Rabi model with a Stark term: fifth level of a sector

A doublet (σz = ±1, σ₊ = σ₋† = |↑⟩⟨↓|) couples to an untruncated oscillator a. In units of a's quantum,
H = a†a + 2.5σz + 0.1σz a†a + 0.6(a + a†)(σ₊ + σ₋).
Enclose the fifth-lowest eigenvalue E among the states that H connects to |0,↓⟩ (no quanta).

Bounds are rounded outwards (lower ones down, upper ones up). Gaps and percentage errors come from the printed numbers.

aσ₊ annihilates |0,↓⟩, and a†σ₊ and a†σ₋ alternately generate |0,↓⟩, |1,↑⟩, |2,↓⟩, |3,↑⟩, |4,↓⟩, …. In this chain d(n) = ⟨n|H|n⟩ and β(n) = ⟨n−1|H|n⟩², counting sites from 0.
|2j,↓⟩: d(2j) = 2j − 2.5 − 0.1(2j) = 1.8j − 2.5, β(2j) = 0.36(2j).
|2j+1,↑⟩: d(2j+1) = (2j+1) + 2.5 + 0.1(2j+1) = 2.2j + 3.6, β(2j+1) = 0.36(2j+1).
Thus d = −2.5, 3.6, −0.7, 5.8, 1.1, 8, 2.9, 10.2, … and β = 0, 0.36, 0.72, 1.08, 1.44, 1.8, 2.16, 2.52, ….

For any weight q > 0, a link can lower the energy by at most qψ(n)² + (β/q)ψ(n−1)², by a completed square. So H ≥ diag R, with R(n) = d(n) − q(n) − β(n+1)/q(n+1) and q(0) = 0. For the tail, q(2j) = 0.2(2j) and q(2j+1) = 0.75(2j+1) give
R(2j) = 1.8j − 2.5 − 0.2(2j) − 0.48 = 1.4j − 2.98,
R(2j+1) = 2.2j + 3.6 − 0.75(2j+1) − 1.8 = 0.7j + 1.05.
Beyond site 8, R(n) ≥ R(9) = 3.85 ≥ x = 3.802, so there the pivots of H − x, eliminated inwards by p(n) = d(n) − x − β(n+1)/p(n+1), are at least q(n). From q(9) = 6.75, rounding down:
p(8): 0.898 − 3.24/6.75 → 0.418
p(7): 6.398 − 2.88/0.418 → −0.492
p(6): −0.902 + 2.52/0.492 → 4.219
p(5): 4.198 − 2.16/4.219 → 3.686
p(4): −2.702 − 1.8/3.686 → −3.191
p(3): 1.998 + 1.44/3.191 → 2.449
p(2): −4.502 − 1.08/2.449 → −4.943
p(1): −0.202 + 0.72/4.943 → −0.057
p(0): −6.302 + 0.36/0.057 → 0.013
With four negative pivots, Sylvester's law of inertia allows at most four levels below x, so E ≥ 3.802.

Cutting the chain after site 8 can only raise each level (Ritz). At x = 3.804, rounding up:
p(8): 0.896 → 0.896
p(7): 6.396 − 2.88/0.896 → 3.182
p(6): −0.904 − 2.52/3.182 → −1.695
p(5): 4.196 + 2.16/1.695 → 5.471
p(4): −2.704 − 1.8/5.471 → −3.033
p(3): 1.996 + 1.44/3.033 → 2.471
p(2): −4.504 − 1.08/2.471 → −4.941
p(1): −0.204 + 0.72/4.941 → −0.058
p(0): −6.304 + 0.36/0.058 → −0.097
Five are negative, so E < 3.804.

Likewise, with more digits and enough sites to converge, for levels 1 to 6:
level | uncoupled | lower | upper
1 | −2.5 | −2.5627 | −2.5626
2 | −0.7 | −1.0257 | −1.0256
3 | 1.1 | 0.5749 | 0.5750
4 | 2.9 | 2.2121 | 2.2122
5 | 3.6 | 3.8027 | 3.8028
6 | 4.7 | 3.8740 | 3.8741
Levels 5 and 6 stay at least 0.0712 apart.

Levels 4 to 6 have the mean spacing D ≈ 0.831. Each row is a separate certificate, whose pivots keep more digits than the worked ones.
last site kept | lower (pivots) | upper (chain cut there) | gap/D | time
4 | 1.22 (tail) | 6.25 | 6.1 | 3 ms
5 | 1.22 (tail) | 6.20 | 6.0 | 3 ms
7 | 2.62 (tail) | 3.81 | 1.4 | 3 ms
9 | 3.802758 | 3.802836 | 9.4e-5 | 3 ms
11 | 3.8027799 | 3.8027841 | 5.1e-6 | 3 ms
13 | 3.802781913 | 3.802781949 | 4.3e-8 | 3 ms
(tail): set by the least R further out.

The uncertified eigenvector's largest weights are 95.6% on |1,↑⟩ and 2.8% on |2,↓⟩, with ⟨a†a⟩ ≈ 1.04 and ⟨σz⟩ ≈ 0.922. Second-order perturbation theory about site 1 gives 3.6 + 0.36/6.1 + 0.72/4.3 ≈ 3.826, which is too high by 2.8% of D.